Quantum energy of scalar vibrations on the hexagonal diamond lattice with two types of bond at T = 1/8

The infinite hexagonal diamond lattice has sites A, B, C and D in each cell (r₁,r₂,r₃). With a bare letter meaning cell 0, the bonds of type 1 are the translates of A–B, A–B(−1,0,0), A–B(0,−1,0), C–D, C–D(1,0,0) and C–D(0,1,0); those of type 2 are the translates of A–D(0,0,−1) and B–C. Each site has one displacement u, with mass 4 on A and 1 on B, C, D and a pinning energy (1/2)u². Bonds have energy ½κ(u − u′)², with κ = 1 on type 1 and 2 on type 2. With ħ and Boltzmann's constant 1, bound W, the excess of the quantum over the classical mean energy per mode.

Bounds are rounded outwards (lower ones down, upper ones up), and the gaps between them come from the printed numbers.

W is the mean of g = T(y coth y − 1), y = 4√x, over the eigenvalues x = ω² of D, the matrix of force constants with each row divided by the mass of its site. As a sum of 2Tx/(x + ν²) over Matsubara frequencies ν, g(x) has derivatives of alternating sign. The absolute entries of D map the site weights (1, 4, 6, 5) to (7, 39, 59, 50), at most 10 times as much, so x ≤ 10, and pinning gives x ≥ 1/4.

Site A has one spring of 2 to mass 1 and three springs of 1 to mass 1, so Dᵢᵢ = 3/2 and (D²)ᵢᵢ = (3/2)² + 1 + 3×1/4 = 4.
Site B has one spring of 2 to mass 1 and three springs of 1 to mass 4, so Dᵢᵢ = 6 and (D²)ᵢᵢ = 6² + 4 + 3×1/4 = 163/4.
Site C has one spring of 2 to mass 1 and three springs of 1 to mass 1, so Dᵢᵢ = 6 and (D²)ᵢᵢ = 6² + 4 + 3×1 = 43.
Site D has one spring of 2 to mass 4 and three springs of 1 to mass 1, so Dᵢᵢ = 6 and (D²)ᵢᵢ = 6² + 1 + 3×1 = 40.

For k = 0, 1, …, the moments mₖ = ⟨xᵏ⟩ begin 1, 39/8, 511/16, 3771/16, 118219/64, 1923189/128, 8022901/64, 545459709/512. The means of (10 − x)xᵏ begin 41/8, 269/16, 1339/16, 32621/64, 441191/128, 398261/16. Those of (x − 1/4)xᵏ begin 37/8, 983/32, 14573/64, 7153/4, 3728159/256, 62260019/512, and with both factors 497/32, 5087/64, 15641/32, 849761/256.

A Gauss, Radau or Lobatto rule replaces the spectrum by a few weighted nodes with the same moments up to order K, fixing none, one or both ends of x's range as nodes. The others are the roots of a polynomial that is orthogonal under the weight which vanishes at those ends. The rule integrates a Hermite interpolant of g, whose remainder has one sign, so rules with a node at 1/4 give lower bounds and the others upper bounds.
K = 1: Lobatto gives (41/78) g(1/4) + (37/78) g(10) ≈ 0.0706 + 0.6907, so W ≥ 0.761.
   Gauss gives g(39/8), so W ≤ 0.979.
K = 2: Radau gives (523/1892) g(1/4) + 0.7236 g(983/148) ≈ 0.037 + 0.842, so W ≥ 0.879.
   Radau gives 0.7627 g(269/82) + (523/2204) g(10) ≈ 0.595 + 0.346, so W ≤ 0.941.
K = 3: Lobatto gives 0.19839 g(1/4) + 0.6535 g(5087/994) + 0.14809 g(10) ≈ 0.0266 + 0.6575 + 0.2156, so W ≥ 0.899.
   Gauss, from the roots of 2092x² − 20478x + 33017, gives 0.5034 g(2.036) + 0.4966 g(7.753) ≈ 0.2962 + 0.6293, so W ≤ 0.926.
K = 4: Radau, from the roots of 149484x² − 1742030x + 4210813, gives 0.13015 g(1/4) + 0.48192 g(3.422) + 0.38793 g(8.232) ≈ 0.017 + 0.386 + 0.508, so W ≥ 0.911.
   Radau, from the roots of 49916x² − 411386x + 534455, gives 0.40818 g(1.6160) + 0.5046 g(6.626) + 0.08720 g(10) ≈ 0.2084 + 0.5864 + 0.1270, so W ≤ 0.922.
K = 5: Lobatto, from the roots of x² − 9.97444x + 19.5755, gives 0.09761 g(1/4) + 0.41118 g(2.6857) + 0.4300 g(7.289) + 0.06122 g(10) ≈ 0.0131 + 0.2855 + 0.5267 + 0.0891, so W ≥ 0.9144.
   Gauss, from the roots of 1970248x³ − 29598480x² + 121395548x − 110864667, gives 0.3194 g(1.277) + 0.3993 g(5.091) + 0.2813 g(8.655) ≈ 0.1406 + 0.4006 + 0.3786, so W ≤ 0.9198.

Gaps are relative to the last row's midpoint, W ≈ 0.919, and some odd K are skipped.
K | W ≥ | W ≤ | gap/W
6 | 0.9170 | 0.9193 | 0.25%
7 | 0.9179 | 0.9190 | 0.12%
8 | 0.91856 | 0.91891 | 0.038%
10 | 0.918810 | 0.918869 | 0.0064%
12 | 0.918833 | 0.918849 | 0.0017%
14 | 0.9188412 | 0.9188453 | 0.00045%
16 | 0.91884414 | 0.91884471 | 6.2×10⁻⁵%
These rules and 16 exact moments took 0.2 s. The Wigner–Kirkwood series begins 13/4 − 1022/45 + 26816/105 − 15132032/4725 ≈ −2967, with growing terms. At K = 8, knowing only x ≤ 20 gives W ≤ 0.91894, and having no ceiling W ≤ 0.91896, which multiply the gap by 1.1 and 1.1. A floor of 0 in place of 1/4 gives W ≥ 0.91839, which multiplies it by 1.5.

Taking diagonal elements on D alone, with moments 1, 6, 40, 567/2, 2107, 130497/8, …, bounds its kinetic energy per coordinate: 0.60102105 ≤ ⟨p²/2m⟩ ≤ 0.60102125, where classically it is 1/16.